Heat-bath dynamics of a binary source with two bits of memory

A doubly infinite stationary sequence of bits continues with a 1 after 00, 01, 10 and 11 with probabilities 2/3, 1/2, 1/4 and 1/2. At rate 1 each site is redrawn given all the others. Bound the generator's gap Δ in equilibrium.

All bounds are rounded outwards (lower ones down, upper ones up), and net rates are rounded down. The percentage width comes from the printed bounds, as does the percentage after “at least”, which is rounded down.

Minus the generator is H = Σhᵢ, with projectors hᵢ = 1 − (conditional average over site i). In each context, with a dot for that site, the odds of 0:1 are
4:27 in 00·00
8:9 in 00·01 10·00
2:3 in 00·10 00·11 01·00 11·00
4:1 in 01·01 10·10 10·11 11·01
1:2 in 01·10 01·11 11·10 11·11
16:3 in 10·01

Path coupling gives Δ ≥ κ if a one-site difference between two copies always heals faster, by κ, than it spreads. It spreads to a neighbour at the difference of that neighbour's two flip rates. The worst contexts, one for each net rate:
context | healing rate | spreading rates at offsets −2,−1,1,2 | net
0000·0001 | 1 | 180/527, 42/155, 42/155, 120/323 | −0.256
1000·0001 | 1 | 120/323, 42/155, 42/155, 120/323 | −0.285
0000·0010 | 1 | 180/527, 42/155, 28/85, 2/5 | −53/155
0100·0001 | 1 | 2/5, 28/85, 42/155, 120/323 | −0.372
0100·0010 | 1 | 2/5, 28/85, 28/85, 2/5 | −39/85
So it fails.

H² is H plus anticommutators, and only nearby ones can be negative. They obey {hᵢ,hⱼ} ≥ −c(hᵢ + hⱼ), with c the largest canonical correlation below 1 between the two sites, given the rest. The leading cases at each distance, one for each nonzero value:
context | joint weights | c²
00··00 | [[8,54], [54,81]] | 2268²/(62·135·62·135) = 0.0734
00··01 | [[16,18], [108,27]] | 1512²/(34·135·124·45) = 0.0893
00··10 | [[8,12], [9,18]] | 36²/(20·27·17·30) = 2/425
01··01 | [[16,3], [24,6]] | 24²/(19·30·40·9) = 4/1425
01··10 | [[4,1], [1,2]] | 7²/(5·3·5·3) = 49/225
10··01 | [[32,36], [36,9]] | 1008²/(68·45·68·45) = 0.109
00·0·00 | [[32,216], [216,243]] | 38880²/(248·459·248·459) = 0.117
00·0·01 | [[64,72], [432,81]] | 25920²/(136·513·496·153) = 0.127
00·0·10 | [[16,24], [108,27]] | 2160²/(40·135·124·51) = 72/527
01·0·01 | [[32,36], [48,9]] | 1440²/(68·57·80·45) = 48/323
01·0·10 | [[8,12], [12,3]] | 120²/(20·15·20·15) = 4/25
10·0·01 | [[128,144], [144,27]] | 17280²/(272·171·272·171) = 0.138
So c ≤ 7/15 and 2/5 at distances 1 and 2: H² ≥ (1 − 2Σc)H has coefficient −11/15 and fails.

The transfer matrix on 00, 01, 10, 11 is [[4,8,0,0], [0,0,6,6], [9,3,0,0], [0,0,6,6]]/12. From x(x − 1)(24x² + 4x + 5) = 0 its top eigenvalue is 1, with left vector (9, 8, 8, 8) and right (1, 1, 1, 1). So P(000) = 1/11, P(001) = 2/11, P(010) = 4/33, P(011) = 4/33, P(100) = 2/11, P(101) = 2/33, P(110) = 4/33, P(111) = 4/33.

Upper bounds. A test function Σₓe^(ikx)uₓ gives Δ ≤ f/S, its Dirichlet form over its variance, per site. Below, [w] is 1 where the string w occurs and 0 elsewhere. For u = [0] at k = π/2, f sums probability × rate × |change|² over one direction of each move that contributes: 00(1→0)00 3/44 × 4/31 × 1; 00(1→0)01 1/44 × 8/17 × 1; 00(1→0)1 1/11 × 2/5 × 1; 10(1→0)00 1/44 × 8/17 × 1; 10(1→0)01 1/132 × 16/19 × 1; 10(1→0)1 1/33 × 4/5 × 1; 1(1→0)00 1/11 × 2/5 × 1; 1(1→0)01 1/33 × 4/5 × 1; 1(1→0)1 4/33 × 1/3 × 1. S is the Fourier sum of the covariances at all distances. The best few distinct bounds from each length of string, with k the best multiple of π/2 or π/3 for each u:
u | mean | covariance at distance 0, 1, … | k | S | f | Δ ≤
[0] | 17/33 | 272/1089, 8/1089, −58/1089 | π/2 | 0.379 | 0.198 | 0.523
[00] | 3/11 | 24/121, 2/121, −16/363 | π/2 | 1272/4147 | 0.1943 | 0.634
[01] | 8/33 | 200/1089, −64/1089, −31/1089 | π/2 | 0.246 | 0.198 | 0.805
[001] | 2/11 | 18/121, −4/121, −4/121 | π/2 | 934/4147 | 0.1792 | 0.796
[010] | 4/33 | 116/1089, −16/1089, 1/2178 | 2π/3 | 182/1143 | 0.1275 | 0.801
[1001] | 4/33 | 116/1089, −16/1089, −16/1089, 17/1089 | 2π/3 | 0.1702 | 0.1308 | 0.769
Optimizing u on 3, 4, 5, 7, 9 sites (4, 8, 16, 64, 256 parameters, 0.7 s) gives Δ ≤ 0.4732, 0.4716, 0.4709, 0.4707, 0.4707 at k = 13π/24.

Lower bounds. Let εₘ be the least nonzero level of m consecutive terms with the worst fixed boundary. Terms more than 2 apart commute, so their products are ≥ 0, and ‖h‖ ≤ 1. Squaring the block and adding its translates, as Knabe did, then gives Δ ≥ (mεₘ − 2²)/(m − 2), which no length below makes positive. A semidefinite program also finds a γ for which H² − γH splits into positive m-term pieces and positive distant products, so Δ ≥ γ.
m | largest matrix | εₘ ≥ | that boundary | unknowns in the program | γ | seconds
3 | 8 | 0.5127 | 00…10 | 96 | 0.433 | 0.09
4 | 16 | 0.5045 | 00…00 | 448 | 0.454 | 0.2
5 | 32 | 0.5073 | 01…10 | 1920 | 0.4668 | 3
6 | 64 | 0.5051 | 00…10 | – | not run | 0.04
7 | 128 | 0.5001 | 01…10 | – | not run | 0.1
8 | 256 | 0.4954 | 00…10 | – | not run | 0.6

So 0.4668 ≤ Δ ≤ 0.4707, a width of 0.83% of the upper bound. The level ε₈ exceeds Δ by at least 5.2%.